Three-index conditions on a few orbitals: triplet ethylenedione (OCCO), (12e, 10o)

The model geometry, chosen for the triplet, is linear, with these bond lengths in Å: C1–O1, C2–O2 1.19; C1–C2 1.29. H is the Coulomb Hamiltonian of 12 electrons in the 10 natural orbitals of a ³B₁g CASSCF/def2-SVP solution, with 8 inner orbitals (4 ag, 4 b₁u) kept full. This finite model is defined by its integrals in double precision, and its lower bounds say nothing about the continuum.

Orbitals (D2h labels; main atomic weights):
1 (ag): σ(C1–C2); C 2p 54%, C 2s 44%
2 (b₂u), 3 (b₃u): π(C–O, C–C); C 2p 52%, O 2p 47%
4 (b₂g), 5 (b₃g): π(C–O); O 2p 80%, C 2p 20%
6 (b₂u), 7 (b₃u): π*(C–O); O 2p 52%, C 2p 47%
8 (b₂g), 9 (b₃g): π*(C–O, C–C); C 2p 78%, O 2p 20%
10 (b₁u): σ*(C1–C2); C 2s 79%, C 2p 17%

The determinant Φ with occupations |2222211000⟩ and unpaired spins up lies at −225.1632 hartree. E is H's lowest triplet eigenvalue, in millihartree (mEh) from there, and −E will be called the correlation energy. On which orbitals must T1 and T2′ be imposed to mend the DQG lower bound?

Energy bounds are rounded outwards (lower ones down, upper ones up). The gaps and percentages that follow come from the printed numbers.

⟨H⟩ is linear in the one- and two-electron density matrices (the moments), so its minimum under conditions that every state obeys is a lower bound, here certified in interval arithmetic. The minimizing moments are called the optimum. With annihilators a, occupations n = a†a and their total N, ⟨B†B⟩ ≥ 0 for any linear combination B of monomials aa (D), a†a† (Q) or a†a (G). For aaa (T1) or a†aa (T2), the three-electron terms cancel in ⟨B†B + BB†⟩ ≥ 0. T2′ is ⟨B†B + CC†⟩ ≥ 0, where C is of type a†aa and B adds single annihilators to it. With S_z = S = 1, the sum rules are ⟨X(N↑ − 7)⟩ = ⟨X(N↓ − 5)⟩ = ⟨XS₊⟩ = 0 for X = 1 or a†a.

Full CI (2,616 ³B₁g functions) gives a state Ψ with the leading weights |2222211000⟩ 0.886, |2221122000⟩ 0.015, |2222200110⟩ 0.0074, |2221211100⟩ 0.0060, |2222111010⟩ 0.0060, |2112222000⟩ 0.0060 and occupations 1.984, 1.966, 1.966, 1.946, 1.946, 1.027, 1.027, 0.060, 0.060, 0.018. Ψ proves E ≤ −148.338 and is numerically exact, so a lower bound's gap to that is its own slack. DQG gives E ≥ −169.7 in 1.7 s, a gap of 21.362 mEh, or 14% of the correlation energy.

Restricted to k orbitals, T1 and T2′ are matrices with one row for each operator, or C(2k,3) + 2k C(2k,2) + 2k rows. The DQG optimum, with (uncertified) occupations 1.977, 1.958, 1.958, 1.937, 1.937, 1.031, 1.031, 0.071, 0.071, 0.028, violates them by over 10⁻⁵ on 7 of the 45 pairs, 49 of the 120 triples and 137 of the 210 quadruples of orbitals. An eigenvalue is the least value of a condition's mean square over B with coefficients of norm 1. Each line below adds the conditions on one of the most violated sets to DQG, or on all sets of a size at once, as separate matrices.
orbitals | rows | lowest eigenvalue | E ≥ | DQG gap closed
{6,10} | 32 | −0.0022 | −169.7 | 0%
{7,10} | 32 | −0.0022 | −169.7 | 0%
{1,6,10} | 116 | −0.0031 | −169.7 | 0%
{1,7,10} | 116 | −0.0031 | −169.7 | 0%
{2,6,9} | 116 | −0.0028 | −169.7 | 0%
{1,4,7,10} | 288 | −0.0057 | −169.3 | 1.9%
{1,5,6,10} | 288 | −0.0057 | −169.3 | 1.9%
{2,5,6,9} | 288 | −0.0053 | −169.3 | 1.9%
{3,4,7,8} | 288 | −0.0053 | −169.3 | 1.9%
all pairs | 1440 | – | −169.7 | 0%

Now grow the best of those quadruples, 3 [π(C–O, C–C)], 4 [π(C–O)], 7 [π*(C–O)] and 8 [π*(C–O, C–C)], by adding each time the orbital that exposes the lowest eigenvalue. The DQG optimum violates T1 on the set. For B = a₈↓a₇↓a₃↓ (braces are anticommutators), {B†, B} = n₃↓n₇↓n₈↓ + (1−n₃↓)(1−n₇↓)(1−n₈↓) = 1 − n₃↓ − n₇↓ − n₈↓ + n₃↓n₇↓ + n₃↓n₈↓ + n₇↓n₈↓ has the mean 0.001 in Ψ, but −0.003 in that optimum.
The DQG optimum violates T2′ on the set. Take B₁ = a†₈↑a₄↓a₃↓, B₂ = a†₇↑a₈↓a₄↓ and B₃ = a†₇↑a₇↓a₃↓.
rounded mean of | Ψ | DQG
{B₁†, B₁} = n₃↓n₄↓(1−n₈↑) + (1−n₃↓)(1−n₄↓)n₈↑ = n₈↑ + n₃↓n₄↓ − n₃↓n₈↑ − n₄↓n₈↑ | 0.9111 | 0.9113
{B₂†, B₂} = n₄↓(1−n₇↑)n₈↓ + (1−n₄↓)n₇↑(1−n₈↓) | 0.0267 | 0.0276
{B₃†, B₃} = n₃↓(1−n₇↑)n₇↓ + (1−n₃↓)n₇↑(1−n₇↓) | 0.0122 | 0.0078
{B₁†, B₂} = −[n₄↓ + (1−n₄↓)]a†₃↓a†₇↑a₈↓a₈↑ = −a†₃↓a†₇↑a₈↓a₈↑ | 0.0082 | 0.0198
{B₁†, B₃} = −[n₃↓ + (1−n₃↓)]a†₄↓a†₇↑a₈↑a₇↓ = −a†₄↓a†₇↑a₈↑a₇↓ | −0.0612 | −0.0680
{B₂†, B₃} = [(1−n₇↑) + n₇↑]a†₄↓a†₈↓a₇↓a₃↓ = a†₄↓a†₈↓a₇↓a₃↓ | 0.0095 | 0.0094
For B = B₁ − 4B₂ + 10B₃, the last column gives ⟨B†B + BB†⟩ = 0.9113 + 16×0.0276 + 100×0.0078 − 8×0.0198 − 20×0.0680 − 80×0.0094 = −0.1375, against 0.5087 in Ψ. With 288 rows on {3,4,7,8} (1.8 s), E ≥ −169.3: 1.9% of the DQG gap is closed.

Adding orbital 1, 2, 5, 6, 9 or 10 would expose an eigenvalue of −0.0028, −0.00049, −0.0010, −0.0022, −0.0017 or −0.0026, so 1 [σ(C1–C2)] is next. The previous optimum violates T1 on the enlarged set. Take B₁ = a₄↓a₃↓a₁↓, B₂ = a₇↓a₄↓a₁↓, B₃ = a₈↓a₃↓a₁↓ and B₄ = a₈↓a₇↓a₁↓.
rounded mean of | Ψ | optimum
{B₁†, B₁} = n₁↓n₃↓n₄↓ + (1−n₁↓)(1−n₃↓)(1−n₄↓) = 1 − n₁↓ − n₃↓ − n₄↓ + n₁↓n₃↓ + n₁↓n₄↓ + n₃↓n₄↓ | 0.92465 | 0.92625
{B₂†, B₂} = n₁↓n₄↓n₇↓ + (1−n₁↓)(1−n₄↓)(1−n₇↓) | 0.01709 | 0.02075
{B₃†, B₃} = n₁↓n₃↓n₈↓ + (1−n₁↓)(1−n₃↓)(1−n₈↓) | 0.01031 | 0.00745
{B₄†, B₄} = n₁↓n₇↓n₈↓ + (1−n₁↓)(1−n₇↓)(1−n₈↓) | 0.00887 | 0.00364
{B₁†, B₂} = −[n₁↓n₄↓ − (1−n₁↓)(1−n₄↓)]a†₃↓a₇↓ = (1 − n₁↓ − n₄↓)a†₃↓a₇↓ | −0.00062 | 0.00956
{B₁†, B₃} = [n₁↓n₃↓ − (1−n₁↓)(1−n₃↓)]a†₄↓a₈↓ = −(1 − n₁↓ − n₃↓)a†₄↓a₈↓ | 0.03542 | 0.03556
{B₁†, B₄} = [n₁↓ + (1−n₁↓)]a†₃↓a†₄↓a₈↓a₇↓ = a†₃↓a†₄↓a₈↓a₇↓ | 0.01587 | 0.01588
{B₂†, B₃} = [n₁↓ + (1−n₁↓)]a†₄↓a†₇↓a₈↓a₃↓ = a†₄↓a†₇↓a₈↓a₃↓ | 0.01108 | 0.01168
{B₂†, B₄} = −[n₁↓n₇↓ − (1−n₁↓)(1−n₇↓)]a†₄↓a₈↓ = (1 − n₁↓ − n₇↓)a†₄↓a₈↓ | 0.00046 | 0.00142
{B₃†, B₄} = [n₁↓n₈↓ − (1−n₁↓)(1−n₈↓)]a†₃↓a₇↓ = −(1 − n₁↓ − n₈↓)a†₃↓a₇↓ | 0.00021 | −0.00007
For B = B₁ + 11B₂ − 19B₃ − 7B₄, the last column gives ⟨B†B + BB†⟩ = 0.92625 + 121×0.02075 + 361×0.00745 + 49×0.00364 + 22×0.00956 − 38×0.03556 − 14×0.01588 − 418×0.01168 − 154×0.00142 − 266×0.00007 = −0.17801, against 0.92088 in Ψ.
The previous optimum violates T2′ on the enlarged set. Take B₁ = a†₃↓a₈↑a₁↑, B₂ = a†₁↓a₈↑a₃↑ and B₃ = a†₁↓a₈↑a₇↑.
rounded mean of | Ψ | optimum
{B₁†, B₁} = n₁↑(1−n₃↓)n₈↑ + (1−n₁↑)n₃↓(1−n₈↑) = n₃↓ − n₁↑n₃↓ + n₁↑n₈↑ − n₃↓n₈↑ | 0.0124 | 0.0138
{B₂†, B₂} = (1−n₁↓)n₃↑n₈↑ + n₁↓(1−n₃↑)(1−n₈↑) | 0.0024 | 0.0040
{B₃†, B₃} = (1−n₁↓)n₇↑n₈↑ + n₁↓(1−n₇↑)(1−n₈↑) | 0.0012 | 0.0014
{B₁†, B₂} = −[n₈↑ + (1−n₈↑)]a†₁↑a†₁↓a₃↓a₃↑ = −a†₁↑a†₁↓a₃↓a₃↑ | −0.0010 | −0.0031
{B₁†, B₃} = [n₈↑ + (1−n₈↑)]a†₁↑a†₁↓a₇↑a₃↓ = a†₁↑a†₁↓a₇↑a₃↓ | 0.0008 | 0.0026
{B₂†, B₃} = [(1−n₁↓)n₈↑ − n₁↓(1−n₈↑)]a†₃↑a₇↑ = −(n₁↓ − n₈↑)a†₃↑a₇↑ | 0.0009 | 0.0027
For B = B₁ + 2B₂ − 3B₃, the last column gives ⟨B†B + BB†⟩ = 0.0138 + 4×0.0040 + 9×0.0014 − 4×0.0031 − 6×0.0026 − 12×0.0027 = −0.0180, against 0.0132 in Ψ. With 580 rows on {1,3,4,7,8} (2.1 s), E ≥ −169.1: 2.8% of the DQG gap is closed.

Adding orbital 2, 5, 6, 9 or 10 would expose an eigenvalue of −0.00072, −0.00077, −0.0023, −0.0014 or −0.0091, so 10 [σ*(C1–C2)] is next. The previous optimum violates T1 on the enlarged set. Take B₁ = a₇↑a₃↓a₁↓ and B₂ = a₁₀↓a₁₀↑a₁↓.
rounded mean of | Ψ | optimum
{B₁†, B₁} = n₁↓n₃↓n₇↑ + (1−n₁↓)(1−n₃↓)(1−n₇↑) = 1 − n₁↓ − n₃↓ − n₇↑ + n₁↓n₃↓ + n₁↓n₇↑ + n₃↓n₇↑ | 0.9471 | 0.9431
{B₂†, B₂} = n₁↓n₁₀↑n₁₀↓ + (1−n₁↓)(1−n₁₀↑)(1−n₁₀↓) | 0.0009 | 0.0003
{B₁†, B₂} = [n₁↓ + (1−n₁↓)]a†₃↓a†₇↑a₁₀↓a₁₀↑ = a†₃↓a†₇↑a₁₀↓a₁₀↑ | −0.0138 | −0.0499
In the last column the cross term's size exceeds the Cauchy–Schwarz limit √(0.9431×0.0003) = 0.0168. For B = B₁ + 12B₂, ⟨B†B + BB†⟩ = 0.9431 + 144×0.0003 − 24×0.0499 = −0.2113, against 0.7455 in Ψ.
The previous optimum violates T2′ on the enlarged set. Take B₁ = a†₈↑a₁₀↓a₃↓ and B₂ = a†₁₀↑a₁₀↓a₁↓.
rounded mean of | Ψ | optimum
{B₁†, B₁} = n₃↓(1−n₈↑)n₁₀↓ + (1−n₃↓)n₈↑(1−n₁₀↓) = n₈↑ − n₃↓n₈↑ + n₃↓n₁₀↓ − n₈↑n₁₀↓ | 0.0136 | 0.0121
{B₂†, B₂} = n₁↓(1−n₁₀↑)n₁₀↓ + (1−n₁↓)n₁₀↑(1−n₁₀↓) | 0.0018 | 0.0003
{B₁†, B₂} = −[n₁₀↓ + (1−n₁₀↓)]a†₃↓a†₁₀↑a₈↑a₁↓ = −a†₃↓a†₁₀↑a₈↑a₁↓ | 0.0029 | 0.0069
In the last column the cross term's size exceeds the Cauchy–Schwarz limit √(0.0121×0.0003) = 0.0019. For B = B₁ − 2B₂, ⟨B†B + BB†⟩ = 0.0121 + 4×0.0003 − 4×0.0069 = −0.0143, against 0.0092 in Ψ. With 1,024 rows on {1,3,4,7,8,10} (3.0 s), E ≥ −165.03: 22% of the DQG gap is closed.

Adding orbital 2, 5, 6 or 9 would expose an eigenvalue of −0.0013, −0.0032, −0.0027 or −0.0024, so 5 [π(C–O)] is next. With 1,652 rows on {1,3,4,5,7,8,10} (3.7 s), E ≥ −164.83: 23% of the DQG gap is closed.

Adding orbital 2, 6 or 9 would expose an eigenvalue of −0.0086, −0.0040 or −0.0036, so 2 [π(C–O, C–C)] is next. With 2,496 rows on {1,2,3,4,5,7,8,10} (6.2 s), E ≥ −163.80: 28% of the DQG gap is closed.

Adding orbital 6 or 9 would expose an eigenvalue of −0.0076 or −0.011, so 9 [π*(C–O, C–C)] is next. With 3,588 rows on {1,2,3,4,5,7,8,9,10} (13 s), E ≥ −159.78: 46% of the DQG gap is closed.

Orbital 6 [π*(C–O)] comes last. With 4,960 rows on {1,2,3,4,5,6,7,8,9,10} (29 s), E ≥ −149.453: 95% of the DQG gap is closed, and 1.115 mEh (0.75% of the correlation energy) is left.